A stack of three layers of electrons

Fermions with the Coulomb interaction fill parallel planes, each with density 1/(πr_s²) and a neutralizing background in that plane, with no tunnelling. In Hartree units, we bound the ground-state energy per particle, ε, for d = 3, 10 and 20.

Layer | Height z | Charge | r_s | Flavours | Principal masses
1 | 0 | −1 | 10 | 6 | 5
2 | d | −1 | 15 | 6 | 1
3 | 2d | −1 | 8 | 4 | 1, 5

Bounds on ε are rounded outwards (lower ones down, upper ones up). Gaps and the trial's gain come from the printed numbers.

A layer with ν flavours has kinetic energy at least t = 1/(ν m r_s²), and its Fermi sea has the exchange energy −8/(3π√ν r_s), with m the masses' geometric mean and exchange reduced by the ellipse. From above, each layer is independently a sea, a polarized sea or a crystal (a polarized determinant of Gaussians on a triangular lattice). Let x be its share of the particles.

Layer | Share x | t | Exchange | Best state | Kinetic | Potential
1 | 144/433 | 0.000333 | −0.0347 | crystal | 0.00656 | −0.10409
2 | 64/433 | 0.000741 | −0.0231 | crystal | 0.00890 | −0.06627
3 | 225/433 | 0.00175 | −0.0510 | crystal | 0.01623 | −0.12178
So Σxt = 0.00113 and ε ≤ −0.0957.

From below (Onsager, Lieb–Narnhofer), smear each charge of layer i, and its background, over a ball of radius Rᵢ, and let zᵢⱼ be the layers' distances. By Newton's theorem that can only lower repulsion. The smeared energy is positive, once the self-energies 3x/(5R) are added. A sheet's potential is −2πn|z|, so unsmearing the backgrounds costs xᵢ⟨|zᵢⱼ + h − h′| − zᵢⱼ⟩/r_s,j² for each ordered pair of layers, h and h′ being heights in their balls. Within a layer that's 18xR/(35r_s²). For hollow shells 3/5 and 18/35 become 1/2 and 2/3.

d = 3 | 1 | 2 | 3
R | 7.5 | 6.9 | 7
R/r_s | 0.75 | 0.46 | 0.88
self-energy | 0.02661 | 0.01285 | 0.04454
own background | 0.01283 | 0.00233 | 0.02923
The overlap 2–3 (6.9 + 7 > 3) costs 0.00612, 1–2 (7.5 + 6.9 > 3) costs 0.00423 and 1–3 (7.5 + 7 > 6) costs 0.00402. So ε ≥ 0.00113 − 0.08400 − 0.04439 − 0.01437, which certifies −0.1417.

d = 10 | 1 | 2 | 3
R | 10.2 | 10.2 | 8.4
R/r_s | 1.0 | 0.68 | 1.1
self-energy | 0.01956 | 0.00869 | 0.03712
own background | 0.01745 | 0.00345 | 0.03508
The overlap 1–2 (10.2 + 10.2 > 10) costs 0.00085 and 2–3 (10.2 + 8.4 > 10) costs 0.00079. So ε ≥ 0.00113 − 0.06537 − 0.05598 − 0.00164, which certifies −0.1219.

d = 20 | 1 | 2 | 3
R | 10.7 | 15.5 | 8.6
R/r_s | 1.1 | 1.0 | 1.1
self-energy | 0.01865 | 0.00572 | 0.03625
own background | 0.01830 | 0.00524 | 0.03591
The overlap 1–2 (10.7 + 15.5 > 20) costs 0.00003. The remaining overlap 2–3 costs less than 0.00001. So ε ≥ 0.00113 − 0.06062 − 0.05945 − 0.00004, which certifies −0.1190.

ε ≥ | d = 3 | d = 10 | d = 20
equal shells | −0.1483 (R = 5.7) | −0.1275 (R = 7.3) | −0.1259 (R = 7.9)
unequal shells | −0.1482 | −0.1268 | −0.1237
unequal balls | −0.1417 | −0.1219 | −0.1190
best gap/0.0968, the trial's gain over Σxt | 48% | 27% | 24%